Bottom of the lowest band, from local energies, in a base-centred orthorhombic lattice with space group C222₁

A particle in the infinite continuum has H = −∇² + V, where

V = −4 C₁ − 4 C₂ + 2.5 C₃
C₁ = cos x cos y
C₂ = cos x sin y sin z
C₃ = sin x cos y cos z

The coordinates are the phases bᵢ·r of the conventional cell's reciprocal basis, so ∇² = ∂x² + 0.75∂y² + 1.25∂z², with energies in units of ħ²b₁²/2m. Reciprocal vectors G = (h, j, l) have integer entries with h + j even, and |G|² = h² + 0.75j² + 1.25l². Bound the least energy E₀, which is measured from V's mean.

Bounds are rounded outwards (lower ones down, upper ones up). Percentages come from the printed numbers.

Term by term V ≥ −(4×1 + 4×1 + 2.5×1) = −10.5, and subdividing the cell proves V ≥ v = −5.66. To improve on E₀ ≥ −5.66, write H = (∇ + ∇S)†·(∇ + ∇S) + ε, with S real and periodic. Here ε = V + ∇²S − |∇S|² is the local energy of exp(−S). The first term is nonnegative and annihilates exp(−S), so min ε ≤ E₀ ≤ max ε (Barta).

Build S from C₁, C₂ and C₃. Each symmetrized wave C below has −∇²C = tC, so its coefficient in ∇Cᵢ·∇Cⱼ is that in CᵢCⱼ times (tᵢ + tⱼ − t)/2.

wave | t | size at most
C₁ | 1.75 | 1
C₂ | 3 | 1
C₃ | 3 | 1
C₄ = cos 2y | 3 | 1
C₅ = cos 2x | 4 | 1
C₆ = sin 2y sin z | 4.25 | 1
C₇ = cos 2z | 5 | 1
C₈ = sin 2x cos z | 5.25 | 1
C₉ = cos 2x cos 2y | 7 | 1
C₁₀ = cos 2y cos 2z | 8 | 1
C₁₁ = cos 2x sin 2y sin z | 8.25 | 1
C₁₂ = sin 2x cos 2y cos z | 8.25 | 1
C₁₃ = cos 2x cos 2z | 9 | 1
C₁₄ = cos 2x cos 2y cos 2z | 12 | 1
C₁₅ = sin 2x sin 2y sin 2z | 12 | 1

C₁² = 1/4 + (1/4) C₄ + (1/4) C₅ + (1/4) C₉, so |∇C₁|² = 7/16 + (1/16) C₄ − (1/16) C₅ − (7/16) C₉
C₁C₂ = (1/4) C₆ + (1/4) C₁₁, so ∇C₁·∇C₂ = (1/16) C₆ − (7/16) C₁₁
C₁C₃ = (1/4) C₈ + (1/4) C₁₂, so ∇C₁·∇C₃ = −(1/16) C₈ − (7/16) C₁₂
C₂² = 1/8 − (1/8) C₄ + (1/8) C₅ − (1/8) C₇ − (1/8) C₉ + (1/8) C₁₀ − (1/8) C₁₃ + (1/8) C₁₄, so |∇C₂|² = 3/8 − (3/16) C₄ + (1/8) C₅ − (1/16) C₇ + (1/16) C₉ − (1/8) C₁₀ + (3/16) C₁₃ − (3/8) C₁₄
C₂C₃ = (1/8) C₁₅, so ∇C₂·∇C₃ = −(3/8) C₁₅
C₃² = 1/8 + (1/8) C₄ − (1/8) C₅ + (1/8) C₇ − (1/8) C₉ + (1/8) C₁₀ − (1/8) C₁₃ − (1/8) C₁₄, so |∇C₃|² = 3/8 + (3/16) C₄ − (1/8) C₅ + (1/16) C₇ + (1/16) C₉ − (1/8) C₁₀ + (3/16) C₁₃ + (3/8) C₁₄

For S = s₁C₁ + s₂C₂ + s₃C₃, ε has mean −0.4375 s₁² − 0.375 s₂² − 0.375 s₃², and its terms include C₁ times −4 − 1.75 s₁, C₂ times −4 − 3 s₂ and C₃ times 2.5 − 3 s₃.

The coefficients −16/7, −4/3 and 5/6 would make ∇²S cancel V. Tuned for a term-by-term estimate, S = −0.45 C₁ − 0.87 C₂ + 0.83 C₃ gives
ε = −0.63076875 − 3.2125 C₁ − 1.39 C₂ + 0.01 C₃ + 0.00009375 C₄ + 0.00415625 C₅ − 0.0489375 C₆ + 0.00425 C₇ − 0.0466875 C₈ − 0.00176875 C₉ + 0.180725 C₁₀ + 0.3425625 C₁₁ − 0.3268125 C₁₂ − 0.2710875 C₁₃ + 0.0255 C₁₄ − 0.541575 C₁₅.
The waves add up to at most 6.407 in size, so E₀ ≥ −7.04, which is no better than v.

Tuned for the true minimum, S = −C₁ − 0.88 C₂ + 0.4 C₃ gives
ε = −0.7879 − 2.25 C₁ − 1.36 C₂ + 1.3 C₃ + 0.0527 C₄ − 0.0143 C₅ − 0.11 C₆ + 0.0384 C₇ − 0.05 C₈ + 0.3791 C₉ + 0.1168 C₁₀ + 0.77 C₁₁ − 0.35 C₁₂ − 0.1752 C₁₃ + 0.2304 C₁₄ − 0.264 C₁₅.
At (0, 0, π/2), ε ≈ −2.83, and subdivision proves −2.84 ≤ ε ≤ 2.7 everywhere.

Since min ε is concave in S, it can be maximized numerically, and then proved by subdivision. The listed waves join S in order of their terms' sizes in the last ε above. The shortfall is measured from the upper end of −2.2094 ≤ E₀ ≤ −2.2093, which Ritz's method and a Schur complement give in 566 fully symmetric functions (the ground state is positive, so it has that symmetry).

waves in S | rounded coefficients of C₁, C₂, C₃ | E₀ ≥ | relative shortfall | time
C₁, C₂ and C₃ | −1.0, −0.88, 0.41 | −2.822 | 28% | 0.2 s
+ C₉, C₁₁ | −1.3, −0.95, 0.46 | −2.610 | 18% | 1.1 s
+ C₁₂, C₁₄, C₁₅ | −1.3, −1.0, 0.50 | −2.544 | 15% | 2.0 s
+ C₄, C₅, C₆, C₇, C₈, C₁₀, C₁₃ | −1.4, −1.0, 0.58 | −2.360 | 6.8% | 0.6 s
+ 15 more from the previous row's ε | −1.6, −1.1, 0.64 | −2.271 | 2.8% | 1.4 s

Add one wave to C₁, C₂ and C₃ and optimize again, for six of the twelve others. C₁₁ with a rounded coefficient of 0.035 gives E₀ ≥ −2.706 (removing 19% of the shortfall) and C₁₃ with −0.018 gives −2.773 (8.0%). C₉, C₁₂, C₁₄ and C₁₅ each remove little or nothing.

Second-order perturbation theory gives −4²×(1/4)/1.75 − 4²×(1/8)/3 − 2.5²×(1/8)/3 ≈ −3.213, which is provably too low, by about 45% of |E₀|.